Casimir inequalities for a spin-½ Heisenberg strip with five sites, one triangle and one pendant spin per cell

Each cell n ∈ ℤ has spins aₙ, bₙ, cₙ, dₙ and fₙ of length ½ (ħ = 1), and

H = Σₙ [aₙ·bₙ + aₙ·cₙ + bₙ·cₙ + cₙ·dₙ + cₙ·aₙ₊₁ + dₙ·fₙ].

Bound the ground-state energy per cell, e, in exact rationals by adding angular momenta.

Bounds and percentage ranges are rounded outwards (lower ends down, upper ends up), but a fraction's decimal after ≈ is rounded to the nearest. The gap and percentages come from the printed bounds.

Averaged over n, let x = ⟨aₙ·bₙ⟩, y = ⟨aₙ·cₙ⟩, z = ⟨bₙ·cₙ⟩, u = ⟨cₙ·dₙ⟩, v = ⟨cₙ·aₙ₊₁⟩ and w = ⟨dₙ·fₙ⟩, so that e = x + y + z + u + v + w. A block here is two groups of spins, with one coupling inside each and one between them. The pairs in a group of total length A add up to [A(A + 1) − Σs(s + 1)]/2, and groups of lengths A ≥ B have a scalar product in [−B(A + 1), AB]. A block's lowest level is a linear inequality on the means, and a linear program combines these.

Single bonds give x ≥ −3/4, y ≥ −3/4, z ≥ −3/4, u ≥ −3/4, v ≥ −3/4 and w ≥ −3/4, so e ≥ −3/4 − 3/4 − 3/4 − 3/4 − 3/4 − 3/4 = −9/2 = −4.5.

Blocks of three spins:
- (a₁ + b₁ + c₁)² ≥ 3/4 (spin ½ or more) puts its three pairs' sum at or above (3/4 − 3×3/4)/2, so x + y + z ≥ −3/4 (the last optimum had −9/4).
- d₁·(c₁ + f₁) ≥ −½×(1 + 1), so u + w ≥ −1 (was −3/2).
Then e = (x + y + z) + (u + w) + v ≥ −3/4 − 1 − 3/4 = −5/2 = −2.5. An optimal point is x = −1/4, y = −1/4, z = −1/4, u = −1/4, v = −3/4, w = −3/4. Such blocks of four, five or six gain nothing in x, y, z, u, v and w alone.

Bring in the uncoupled p = ⟨bₙ·aₙ₊₁⟩ and q = ⟨aₙ·aₙ₊₁⟩, which must cancel in the end:
- With a₁ + b₁ + a₂ of length ½ or 3/2, 3 c₁·(a₁ + b₁ + a₂) + a₁·b₁ + a₁·a₂ + b₁·a₂ is at least −9/4 − 3/4 = −3 or −15/4 + 3/4 = −3, so x + 3y + 3z + 3v + p + q ≥ −3.
- a₂·(c₁ + b₂) ≥ −½×(1 + 1), so x + v ≥ −1.
- With a₁ + b₁ of length 0 or 1, −2 a₂·(a₁ + b₁) + a₁·b₁ is at least 0 − 3/4 = −3/4 or −1 + 1/4 = −3/4, so x − 2p − 2q ≥ −3/4.
Then e = (1/3)(x + y + z) + (2/9)(x + 3y + 3z + 3v + p + q) + (1/3)(x + v) + (1/9)(x − 2p − 2q) + (u + w) ≥ −1/4 − 2/3 − 1/3 − 1/12 − 1 = −7/3 ≈ −2.3333. An optimal point is x = −5/12, y = −1/4, z = −1/12, u = −5/12, v = −7/12, w = −7/12, p = 1/12, q = 1/12.

All two-group blocks of up to six among seven consecutive spins (ordered a₁, b₁, c₁, d₁, f₁, a₂, …), with 30 unknowns, give e ≥ −79/34 ≈ −2.3235 from 18 inequalities, a separate certificate that is not printed. The uncoupled p and q were picked with hindsight, by trying subsets of the means in this program's certificate.

From above, take products of blocks in which two groups at full length are coupled to their least total spin. The projection theorem gives the moments, and a bond between blocks has their product. Periods of 1 and 2 cells were searched.
- Single spins, repeated every cell: point a₁, d₁ up and b₁, c₁, f₁ down. Then x = −1/4, y = −1/4, z = 1/4, u = −1/4, v = −1/4 and w = −1/4, so e ≤ −1.
- Pairs, repeated every two cells: couple a₁ with b₁ to a singlet, so that ⟨a₁·b₁⟩ = −3/4; likewise c₁ with a₂; likewise d₁ with f₁; likewise b₂ with c₂; likewise d₂ with f₂. Then x = (−3/4 + 0)/2 = −3/8, y = 0, z = (0 − 3/4)/2 = −3/8, u = 0, v = (−3/4 + 0)/2 = −3/8 and w = −3/4, so e ≤ −15/8 = −1.875.
- Up to five spins: nothing lower was found.

Numerically, locally translation-invariant density matrices on 11 spins certify e ≥ −2.105 (1 s for the best cluster tried), and a matrix-product state of bond dimension 32 certifies e ≤ −2.080 (2 s). The gap between the rational bounds −79/34 (from all two-group blocks) and −15/8 is 0.449, about 22% of |e| ≈ 2.080. By the numerical bounds, the rational lower bound's own error is 48 to 55% of that gap.

The matrix-product state has x = −0.384, y = 0.021, z = −0.304, u = −0.263, v = −0.482, w = −0.669, p = 0.134 and q = −0.013 (uncertified). Its excess over −7/3 is the sum of each inequality's slack times its multiplier:

inequality | slack | multiplier | product
x + y + z ≥ −3/4 | 0.083 | 1/3 | 0.028
x + 3y + 3z + 3v + p + q ≥ −3 | 0.442 | 2/9 | 0.098
x + v ≥ −1 | 0.134 | 1/3 | 0.045
x − 2p − 2q ≥ −3/4 | 0.124 | 1/9 | 0.014
u + w ≥ −1 | 0.068 | 1 | 0.068

These products, from the rounded means, add up to 0.253.